An angle-dependent inverse-square term in three dimensions

(a) In polar coordinates in three dimensions, let K = −∇² + 16r² + V(θ)/r² with V = 5 − 10 cos²θ (ħ²/2m = 1). Decide whether K is bounded below, and if so enclose its lowest energy E₀.
(b) As in (a), with V = 10 − 16 cos²θ.

Bounds are rounded outwards (lower ones down, upper ones up). Gaps and percentages come from the rounded numbers as printed.

(a) Let Λ be the lowest level of the angular operator H = L² + V. The radial problem has Λ/r², so by Hardy's inequality K is bounded below if Λ > −1/4, and not if Λ < −1/4. The ground state of H has no node, so work among functions of θ alone. The angular Laplacian is Δψ = ψ″ + ψ′ cot θ, with weight sin θ. With c = cos θ ∈ [−1, 1], V = 5 − 10c².

For real W(θ), integrating ‖ψ′ + Wψ‖² by parts gives H = A†A + U, with A = d/dθ + W and U = V + div W − W², where div W = W′ + W cot θ. As A†A ≥ 0, Λ ≥ inf U, and a number lies under U if the difference can be written with no negative term. With W = (bc³ + ac) sin θ, U = b²c⁸ + (2ab − b²)c⁶ + (a² − 2ab + 5b)c⁴ + (−a² + 3a − 3b − 10)c² + 5 − a, and inf U is largest near a = 3.53 and b = −1.11. For W = (19c/5 − 7c³/5) sin θ,
  div W = −7c⁴ + 78c²/5 − 19/5 and W² = −49c⁸/25 + 63c⁶/5 − 627c⁴/25 + 361c²/25
  U = 49c⁸/25 − 63c⁶/5 + 452c⁴/25 − 221c²/25 + 6/5
  U + 1/5 = (1 − c²)[(c² − 2/5)²(1721/375 − 49c²/25) + (1681/375)(c² − 79/205)²] ≥ 0
so Λ ≥ −1/5 = −0.2.

Take ψ = 1 + 2c² + 2c⁴, so that ψ′ = (−8c³ − 4c) sin θ. Averaging over the normalized measure, ⟨cⁿ⁺²⟩/⟨cⁿ⟩ = (n + 1)/(n + 3) and odd moments vanish, so ⟨c²⟩ = 1/3, ⟨c⁴⟩ = 1/5, ⟨c⁶⟩ = 1/7, ⟨c⁸⟩ = 1/9 and ⟨c¹⁰⟩ = 1/11. Then
  norm = ⟨4c⁸ + 8c⁶ + 8c⁴ + 4c² + 1⟩ = 4/9 + 8/7 + 8/5 + 4/3 + 1 = 1739/315
  kinetic = ⟨−64c⁸ + 48c⁴ + 16c²⟩ = −64/9 + 48/5 + 16/3 = 352/45
  potential = ⟨−40c¹⁰ − 60c⁸ − 40c⁶ + 10c² + 5⟩ = −40/11 − 20/3 − 40/7 + 10/3 + 5 = −1775/231
and Λ ≤ (352/45 − 1775/231)/(1739/315) = 479/19129 < 0.026.

So K is bounded below. Its Friedrichs extension has E₀ = 8(1 + √(Λ + 1/4)), which increases with Λ: E₀ ≥ 8(1 + √(1/20)) = 8 + 4√5/5 > 9.788 and E₀ ≤ 8(1 + √(21045/76516)) < 12.196.

So 9.788 ≤ E₀ ≤ 12.196, a gap of 20% of E₀ itself. Numerically (uncertified) E₀ ≈ 12.1807. On the same scale the lower bound misses it by 20%, and the upper by 0.13%.

(b) With c = cos θ ∈ [−1, 1], V = 10 − 16c².

With W = (bc³ + ac) sin θ, U = b²c⁸ + (2ab − b²)c⁶ + (a² − 2ab + 5b)c⁴ + (−a² + 3a − 3b − 16)c² + 10 − a, and inf U is largest near a = 4.93 and b = −1.64. For W = (29c/6 − 3c³/2) sin θ,
  div W = −15c⁴/2 + 19c² − 29/6 and W² = −9c⁸/4 + 67c⁶/4 − 1363c⁴/36 + 841c²/36
  U = 9c⁸/4 − 67c⁶/4 + 1093c⁴/36 − 733c²/36 + 31/6
  U − 13/25 = (c² − 3/5)²[(1 − c²)(59/5 − 9c²/4) + 401/450] + (146/1875 − 83c²/1125) ≥ 0
so Λ ≥ 13/25 = 0.52.

Take ψ = 1 + 3c² + 7c⁴, so that ψ′ = (−28c³ − 6c) sin θ. Averaging over the normalized measure, ⟨cⁿ⁺²⟩/⟨cⁿ⟩ = (n + 1)/(n + 3) and odd moments vanish, so ⟨c²⟩ = 1/3, ⟨c⁴⟩ = 1/5, ⟨c⁶⟩ = 1/7, ⟨c⁸⟩ = 1/9 and ⟨c¹⁰⟩ = 1/11. Then
  norm = ⟨49c⁸ + 42c⁶ + 23c⁴ + 6c² + 1⟩ = 49/9 + 6 + 23/5 + 2 + 1 = 857/45
  kinetic = ⟨−784c⁸ + 448c⁶ + 300c⁴ + 36c²⟩ = −784/9 + 64 + 60 + 12 = 440/9
  potential = ⟨−784c¹⁰ − 182c⁸ + 52c⁶ + 134c⁴ + 44c² + 10⟩ = −784/11 − 182/9 + 52/7 + 134/5 + 44/3 + 10 = −112958/3465
and Λ ≤ (440/9 − 112958/3465)/(857/45) = 56442/65989 < 0.856.

So K is bounded below. Its Friedrichs extension has E₀ = 8(1 + √(Λ + 1/4)), which increases with Λ: E₀ ≥ 8(1 + √(77/100)) = 8 + 4√77/5 > 15.019 and E₀ ≤ 8(1 + √(291757/263956)) < 16.411.

So 15.019 ≤ E₀ ≤ 16.411, a gap of 8.5% of E₀ itself. Numerically (uncertified) E₀ ≈ 16.3874. On the same scale the lower bound misses it by 8.4%, and the upper by 0.14%.